Driven two-mode Jaynes–Cummings model: which of two sectors lies lower

A doublet (σz = ±1, σ₊ = σ₋† = |↑⟩⟨↓|) couples to untruncated oscillators a and b. In units of a's quantum,
H = a†a + b†b + 0.1σz + 0.3(abσ₊ + a†b†σ₋) + 0.5(σ₊ + σ₋).
E₁ is the lowest energy among the states that H connects to |0,0,↓⟩ (no quanta in a, none in b), and E₂ the same for |0,1,↓⟩. Enclose E₂ − E₁.

Bounds are rounded outwards (lower ones down, upper ones up), and pivots are rounded down. Gaps come from the printed numbers.

First sector. abσ₊ annihilates |0,0,↓⟩, and σ₊ and a†b†σ₋ alternately generate |0,0,↓⟩, |0,0,↑⟩, |1,1,↓⟩, |1,1,↑⟩, |2,2,↓⟩, …. In this chain d(n) = ⟨n|H|n⟩ and β(n) = ⟨n−1|H|n⟩², counting sites from 0.
|j,j,↓⟩: d(2j) = j + j − 0.1 = 2j − 0.1, β(2j) = 0.09j².
|j,j,↑⟩: d(2j+1) = j + j + 0.1 = 2j + 0.1, β(2j+1) = 0.25.
Thus d = −0.1, 0.1, 1.9, 2.1, 3.9, 4.1, 5.9, 6.1, … and β = 0, 0.25, 0.09, 0.25, 0.36, 0.25, 0.81, 0.25, ….

Second sector. abσ₊ annihilates |0,1,↓⟩, and σ₊ and a†b†σ₋ alternately generate |0,1,↓⟩, |0,1,↑⟩, |1,2,↓⟩, |1,2,↑⟩, |2,3,↓⟩, ….
|j,j+1,↓⟩: d(2j) = j + (j+1) − 0.1 = 2j + 0.9, β(2j) = 0.09j(j+1).
|j,j+1,↑⟩: d(2j+1) = j + (j+1) + 0.1 = 2j + 1.1, β(2j+1) = 0.25.
Thus d = 0.9, 1.1, 2.9, 3.1, 4.9, 5.1, 6.9, 7.1, … and β = 0, 0.25, 0.18, 0.25, 0.54, 0.25, 1.08, 0.25, ….

In the first sector, ψ = (10, −9, 1) has Σψ² = 182 and Σdψ² = −10 + 8.1 + 1.9 = 0, and the links subtract 2(90√0.25 + 9√0.09) ≥ 95.4, so ⟨H⟩ ≤ (0 − 95.4)/182 ≤ −0.524. For any weight q > 0, a link can lower the energy by at most qψ(n)² + (β/q)ψ(n−1)², by a completed square. So H ≥ diag R, with R(n) = d(n) − q(n) − β(n+1)/q(n+1) and q(0) = 0. In the second sector, q(2j) = j+1 and q(2j+1) = 2 give, for n ≥ 1,
R(2j) = 2j + 0.9 − (j+1) − 0.125 = j − 0.225,
R(2j+1) = 2j + 1.1 − 2 − 0.09(j+1) = 1.91j − 0.99.
Beyond site 3, R(n) ≥ R(4) = 1.775 ≥ x = 0.457, so there the pivots of H − x, eliminated inwards by p(n) = d(n) − x − β(n+1)/p(n+1), are at least q(n). From q(4) = 3, rounding down:
p(3): 2.643 − 0.54/3 → 2.463
p(2): 2.443 − 0.25/2.463 → 2.341
p(1): 0.643 − 0.18/2.341 → 0.566
p(0): 0.443 − 0.25/0.566 → 0.001
All are positive, so E₂ ≥ 0.457 > −0.524 ≥ E₁.

Conversely, for E₂, ψ = (20, −18, 3, −1) has Σψ² = 734 and Σdψ² = 360 + 356.4 + 26.1 + 3.1 = 745.6, and the links subtract 2(360√0.25 + 54√0.18 + 3√0.25) ≥ 408.82, so ⟨H⟩ ≤ (745.6 − 408.82)/734 ≤ 0.459. For E₁, q(2j) = 1.6j and q(2j+1) = 2.5 give
R(2j) = 2j − 0.1 − 1.6j − 0.1 = 0.4j − 0.2,
R(2j+1) = 2j + 0.1 − 2.5 − 0.05625(j+1) = 1.94375j − 2.45625.
Beyond site 3, R(n) ≥ R(4) = 0.6 ≥ x = −0.527, and from q(4) = 3.2:
p(3): 2.627 − 0.36/3.2 → 2.514
p(2): 2.427 − 0.25/2.514 → 2.327
p(1): 0.627 − 0.09/2.327 → 0.588
p(0): 0.427 − 0.25/0.588 → 0.001
Hence 0.981 ≤ E₂ − E₁ ≤ 0.459 + 0.527 = 0.986.

With more digits, and the two gaps' sum relative to the splitting of about 0.984:
last site kept | E₁ | E₂ | both gaps/splitting | decided | time
1 | [−0.534, −0.509] | [0.451, 0.491] | 0.066 | yes | 4 ms
2 | [−0.52582, −0.52514] | [0.4574, 0.4592] | 0.0025 | yes | 5 ms
3 | [−0.525808, −0.525777] | [0.457775, 0.457874] | 1.3e-4 | yes | 5 ms
So 0.98355 ≤ E₂ − E₁ ≤ 0.98369 from the last row, against 1 without the coupling. The last row's upper states have ⟨a†a⟩ ≈ 0.00717, ⟨b†b⟩ ≈ 0.00717 and ⟨σz⟩ ≈ −0.165, against ⟨a†a⟩ ≈ 0.0146, ⟨b†b⟩ ≈ 1.01 and ⟨σz⟩ ≈ −0.134 (uncertified).

With the couplings scaled by λ:
λ | E₂ − E₁
0.25 | [0.999, 1.000]
0.5 | [0.996, 0.997]
0.75 | [0.991, 0.992]
1 | [0.983, 0.984]
1.25 | [0.973, 0.974]
1.5 | [0.962, 0.963]
2 | [0.934, 0.935]